Enclosing the natural occupation numbers of biacetyl

Biacetyl, C₄H₆O₂, has the SMILES CC(=O)C(C)=O, whose order numbers its heavy atoms. The conformer taken has these (x, y, z) in Å and their images under x → −x and (y, z) → (−y, −z): C1 (0, 0.85, −1.79), C2 (0, −0.23, −0.74), O3 (0, −1.43, −0.99), H on C1 (−0.88, 1.50, −1.66), H on C1 (0, 0.40, −2.78). Ĥ is the Coulomb Hamiltonian of 10 electrons (36 more are frozen) in 9 orbitals: 9ag² 2au² 9bu² 2bg² 10ag² of Hartree–Fock (RHF) in cc-pVDZ, and the span of their 4 most occupied MP2 natural virtuals. Its rounded integrals define a finite-basis problem, not the continuum one. Energies are in mEh, with totals counted from E(RHF) = −304.710 Eh. The Fock levels are 9ag −550 (41% on H), 2au −514 (24% on H), 9bu −501, 2bg −498, 10ag −408, 3au 212, 3bg 440, 10bu 845 and 11ag 944. Percentages are uncertified weights of orbitals on atoms (all H together) and, below, of vectors in excitations i → a of the RHF determinant (only the largest are listed).

ψ is the lowest of 1368 ¹Ag states (in C₂h), and n₁ ≥ … ≥ n₉ are the eigenvalues of its spin-summed one-electron density matrix. Given sharp floors L under its energy and β under the next level, bound them from the energies E and occupations of trial states φ: configuration interaction truncated by excitation rank. Bounds are rounded outwards. Widths are taken from the printed bounds; other table entries, intermediate steps and diagnostics use unrounded values.

As an exception, sums of occupations come from their rounded bounds. The margin (±) from Weyl's inequality is rounded up.

The second ¹Ag level (78% 2au → 3au), rounded down, is β = 415. A verified Cholesky factorization of Ĥ − β plus a rank-one term proves that only ψ lies below it (this step needs the whole matrix, and is not timed below). A converged Temple bound gives L ≈ −75.2742. By Eckart, the angle between φ and ψ has sin²θ ≤ (E − L)/(β − L). Half of any orbital's occupation is a probability, sin²α, and no measurement separates two states by more than their angle, so α moves by at most θ. By min–max this holds for each n_k.

CISD lies 2.5691 above L, so θ ≤ arcsin √(2.5691/490.274) ≈ 0.07246. Its n₆ = 0.0417 has α = 0.1448, so ψ's lies between 2 sin²(0.1448 − θ) and 2 sin²(0.1448 + θ), in [0.010, 0.093]. Its n₅ = 1.9593 has α = 1.4277, so ψ's lies between 2 sin²(1.4277 − θ) and 2 sin²(1.4277 + θ), in [1.908, 1.991]. Weyl's inequality with the trace distance gives only n₆ = 0.0417 ± 0.145, which does not even prove it positive. The last column divides by the uncertified true n₆ = 0.0465.
φ | dimension | ms to find φ | E − L | θ ≤ | true θ (uncertified) | n₅ of φ | of ψ | n₆ of φ | of ψ | width/n₆
RHF | 1 | <0.1 | 75.3 | 0.403 | 0.22 | 2 | [1.692, 2] | 0 | [0, 0.308] | 6.6
CISD | 66 | 0.8 | 2.57 | 0.0725 | 0.031 | 1.9593 | [1.908, 1.991] | 0.0417 | [0.010, 0.093] | 1.8
CISDT | 276 | 8 | 2.28 | 0.0683 | 0.028 | 1.9584 | [1.910, 1.989] | 0.0427 | [0.012, 0.091] | 1.7
CISDTQ | 717 | 66 | 0.0315 | 0.00801 | 0.0027 | 1.9549 | [1.9500, 1.9596] | 0.0465 | [0.0417, 0.0514] | 0.21
CISDTQ5 | 1116 | 190 | 0.0236 | 0.00695 | 0.0023 | 1.9549 | [1.9506, 1.9590] | 0.0465 | [0.0423, 0.0508] | 0.18
CISDTQ56 | 1322 | 400 | 0.000117 | 0.000489 | 0.00014 | 1.9548 | [1.95455, 1.95514] | 0.0465 | [0.04624, 0.04684] | 0.013

With CISDTQ56's θ ≤ 0.000489:
occupation | φ's natural orbital | in φ | α | in ψ
n₁ | 93% 9ag | 1.99986 | 1.56256 | [1.999847, 1.999881]
n₂ | 100% 9bu | 1.98664 | 1.48897 | [1.98647, 1.98680]
n₃ | 93% 10ag | 1.98603 | 1.48714 | [1.98587, 1.98620]
n₄ | 100% 2au | 1.97541 | 1.45967 | [1.97518, 1.97563]
n₅ | 100% 2bg | 1.95484 | 1.41996 | [1.95455, 1.95514]
n₆ | 100% 3au | 0.04654 | 0.15314 | [0.04624, 0.04684]
n₇ | 100% 3bg | 0.02480 | 0.11159 | [0.02458, 0.02502]
n₈ | 100% 10bu | 0.01438 | 0.08490 | [0.01421, 0.01455]
n₉ | 100% 11ag | 0.01149 | 0.07588 | [0.01134, 0.01165]

The weak occupations, from n₆ on, add up to [0.0963, 0.0981], while 10 less the others gives [0.0963, 0.0981]. Between 0.02 and 1.98, a common rule for choosing active orbitals, lie n₄ to n₇, and provably no others. Lowering L by 0.1 would widen n₆ to [0.038, 0.056], by 1 to [0.023, 0.078] and by 10 to [0.0002, 0.1691].

Varying C2–C4 (moving its two sides rigidly), with new orbitals, CISDTQ56 gives:
C2–C4 | E − L | β − L | θ ≤ | n₅ of φ | of ψ | n₆ of φ | of ψ
1.30 Å | 0.000113 | 426 | 0.000516 | 1.9403 (2bg) | [1.93993, 1.94064] | 0.0605 (3au) | [0.06017, 0.06089]
1.55 Å | 0.000117 | 490 | 0.000489 | 1.9548 (2bg) | [1.95455, 1.95514] | 0.0465 (3au) | [0.04624, 0.04684]
1.80 Å | 0.000121 | 522 | 0.000482 | 1.9593 (2bg) | [1.95907, 1.95962] | 0.0422 (3au) | [0.04195, 0.04252]
2.10 Å | 0.000173 | 480 | 0.000601 | 1.9617 (2bg) | [1.96138, 1.96205] | 0.0433 (10bu) | [0.04290, 0.04361]
2.50 Å | 0.000412 | 367 | 0.00106 | 1.8644 (10ag) | [1.8633, 1.8656] | 0.1478 (10bu) | [0.1467, 0.1490]

So n₆ is lower at 1.80 Å than at any other value shown.